Six quantum particles joined as a tree with five leaves: bounds from springs

Six distinguishable particles of mass 1, except that number 6 has mass 10, move in the three-dimensional continuum at zero total momentum. They are bonded along 16, 26, 36, 46, 56, and H = Σpᵢ²/2mᵢ + Σ_bonds v(r), with ħ = 1. Bound the ground-state energy E for v = ln r and v = r³.

Bounds are rounded outwards (lower ones down, upper ones up), and the constants in their formulas in the safe direction. Percentages come from the printed numbers.

If the kinetic energy is at least Σap², with each p conjugate to its bond, then E is at least the sum of the lowest levels e(a) of ap² + v. The naive split divides each particle's 1/2m equally among its bonds. Any springs kr²/2 on the bonds give a split that wastes nothing: if their ground state has ⟨r²⟩ = (3/2)D on a bond, then a = kD²/2 and p = Σₗ⟨rₗ·r⟩pₗ/⟨r²⟩ (optimized Hall–Post). In the tables D, a and e are rounded down in turn, and sums count each bond of a row. For k = 1 the normal modes' z = ω² solve (z − 1)⁴(2z − 3) = 0, and are 1, 1, 1, 1, 1.50, so Σω = ΣD ≈ 5.225.
bonds | naive a | D | a
16, 26, 36, 46, 56 | 1/2 + 1/100 = 51/100 | 1.0449489 | 0.5459591

For v = ln r, scaling gives e(a) ≥ 1.04433 + (ln a)/2. The best springs obey k ∝ 1/D, solved by iteration (0.04 s) and rounded.
bond | naive e | e at k = 1 | tuned k | D | a | e
16 (×5) | 0.7076 | 0.7417243 | 1 | 1.0449489 | 0.5459591 | 0.7417243
Summing over bonds gives E ≥ 3.5380 (naive), 3.7086215 (k = 1) and 3.7086215 (tuned k). Parabolas α + 0.407 kr²/2 that touch v lie above it, so envelope theory gives Σα + (3/2)Σω ≤ −0.2526 + 7.8372 × √0.407, and E ≤ 4.7473. A Gaussian with variances sD has ⟨H⟩ ≤ 1.9593/s + 2.5 ln s + 1.9341, so E ≤ 3.82485 at s = 0.784. Write it as exp(−ρ²/4s). Any function of this hyperradius ρ sees at most −0.52248∇² + 5 ln ρ − 4.6656 in 15 dimensions, the operator that reproduces those terms, so E ≤ 3.79744. On a tree, a product of two-body ground states has no cross terms, so E ≤ 5 e(11/20) ≤ 3.72711, as e(1) ≤ 1.04434. A sum of 50 Gaussians reaches 3.70961 (13 s).
Thus 3.7086215 ≤ E ≤ 3.70961. Relative to ⟨T⟩ = 2.5, the three splits fall short by 6.9%, 0.040% and 0.040%, and the envelope misses by 42%. As all bonds are alike, tuning the springs gains nothing.

For v = r³, scaling gives e(a) ≥ 3.45056 a^(3/5). The best springs obey k ∝ √D, solved by iteration (0.04 s) and rounded.
bond | naive e | e at k = 1 | tuned k | D | a | e
16 (×5) | 2.303 | 2.399858 | 1 | 1.0449489 | 0.5459591 | 2.399858
Summing over bonds gives E ≥ 11.515 (naive), 11.999290 (k = 1) and 11.999290 (tuned k). Parabolas α + 2.88 kr²/2 that touch v lie below it, so envelope theory gives Σα + (3/2)Σω ≥ −2.212 + 7.837 × √2.88, and E ≥ 11.087. A Gaussian with variances sD has ⟨H⟩ ≤ 1.9593/s + 34.092 s^(3/2), so E ≤ 12.03947 at s = 0.271. Functions of its hyperradius see at most −0.52248∇² + 0.55940 ρ³ in 15 dimensions, so E ≤ 12.02766. On a tree, a product of two-body ground states has no cross terms, so E ≤ 5 e(11/20) ≤ 12.05254, as e(1) ≤ 3.45057. A sum of 50 Gaussians reaches 11.99958 (3.1 s).
Thus 11.999290 ≤ E ≤ 11.99958. Relative to the best upper bound, the three splits fall short by 4.0%, 0.0024% and 0.0024%, and the envelope misses by 7.6%. As all bonds are alike, tuning the springs gains nothing.